Two bosons and an impurity in a one-dimensional trap

Two identical bosons A of mass 1 and an atom B of mass 6 move on a continuous line, each in a harmonic trap with ħ = ω = 1. Pairs repel by gδ(x − x′), with g(AA) = 5 and g(AB) = 0.5. E is the second level of even parity of the internal motion, without the centre of mass's ½.

Bounds are rounded outwards (lower ones down, upper ones up). Gaps come from the printed numbers.

In mass-scaled coordinates this is a plane oscillator, where a pair of reduced mass μ makes a δ line of strength γ = g√μ: 5√(1/2) = 3.5355 for AA and 0.5√(6/7) = 0.46291 for AB. Each ordering fills a wedge of angle φ, with cos²φ = (1/2) × (6/7)/1² = 3/7 (49.107°) for AAB and cos²φ = (6/7) × (6/7)/6² = 1/49 (81.787°) for ABA. Free levels are 1, 3, 3, 5, 5, 5, 7, 7, …, and hard cores on all three pairs give 1 + 180°/49.107° in AAB, so 3 ≤ E ≤ 4.666.

In the free states with (2, 0) and (0, 2) quanta along and across AA, √π V = 3.5355 × [[1, 0], [0, 1/2]] + 2 × 0.46291 × [[17/49, 18/49], [18/49, 41/98]] ≈ [[3.857, 0.340], [0.340, 2.155]], with eigenvalues 2.090 and 3.922, so first order estimates 3 + 2.090/√π = 4.179.

Weinstein weakens each line by letting it act on only n Hermite modes. With G their free resolvent, each negative eigenvalue of 1/γ + G(ε) is a level lifted above ε. Take ε = 3.07 and the mode exp(−x²/2), which leaves 2.57 for the motion across. On one line G = Γ(−1.035)/2Γ(−0.535) = −3.9605. Between lines √π G = Σⱼ C(2j, j) 4⁻ʲ cos²ʲφ/(2j + 1 − ε):
AA and AB: −1/2.07 − (3/14)/0.07 + (27/392)/1.93 + (135/5488)/3.93 + 0.00922/5.93 + …, so the whole series gives G = −1.9747
AB and the other AB: −1/2.07 − (1/98)/0.07 + (3/19208)/1.93 + 2.66×10⁻⁶/3.93 + 4.74×10⁻⁸/5.93 + …, so G = −0.3548.
On AA and the normalized sum of the AB modes (whose coupling to AA gains √2), 1/γ + G = [[0.2828 − 3.9605, −2.7926], [−2.7926, 2.1602 − 3.9605 − 0.3548]], with eigenvalues −5.81 and −0.022. Of three free levels under 3.07, one can stay, so E ≥ 3.07. At 3.12, [[−1.988, −1.765], [−1.765, −0.425]] lifts one of three, too few.

Rayleigh–Ritz with polynomials in each wedge's polar coordinates gives upper bounds. Gaps are relative to the shift from 3, about 0.699.
n | trial functions | lower | upper | gap | time
1 | hard cores | 3.07 | 4.67 | 229% | 40 ms
2 | 15 | 3.695 | 3.738 | 6.2% | 50 ms
4 | 45 | 3.69796 | 3.69855 | 0.084% | 70 ms
8 | 91 | 3.69837 | 3.69855 | 0.026% | 0.12 s
16 | 191 | 3.698489 | 3.698541 | 0.0074% | 0.17 s
32 | 305 | 3.698523 | 3.698541 | 0.0026% | 0.51 s
So 3.698523 ≤ E ≤ 3.698541. Eight modes give 3.007 without AA (whose trial ⟨V⟩ is 0.289) and 3.607 without AB (whose trial ⟨V⟩ is 0.044).

The same methods enclose the other low levels of this symmetry.
level | free | bounds (lower at n = 8) | all cores hard
lowest | 1 | [2.04652, 2.04713] | 1 + 180°/81.787° ≈ 3.201 in ABA
third | 3 | [3.9627, 3.9641] | 3 + 180°/81.787° ≈ 5.201 in ABA
fourth | 5 | [5.62519, 5.62559] | 3 + 180°/49.107° ≈ 6.665 in AAB
fifth | 5 | [5.877524, 5.877604] | 5 + 180°/81.787° ≈ 7.201 in ABA
sixth | 5 | [5.9026, 5.9047] | 1 + 540°/81.787° ≈ 7.603 in ABA

Scaling all couplings:
g(AA), g(AB) | lower at n = 16 | upper
0.5, 0.05 | 3.1143178 | 3.1143187
2.5, 0.25 | 3.464499 | 3.464531
10, 1 | 3.918758 | 3.918812
50, 5 | 4.377500 | 4.377515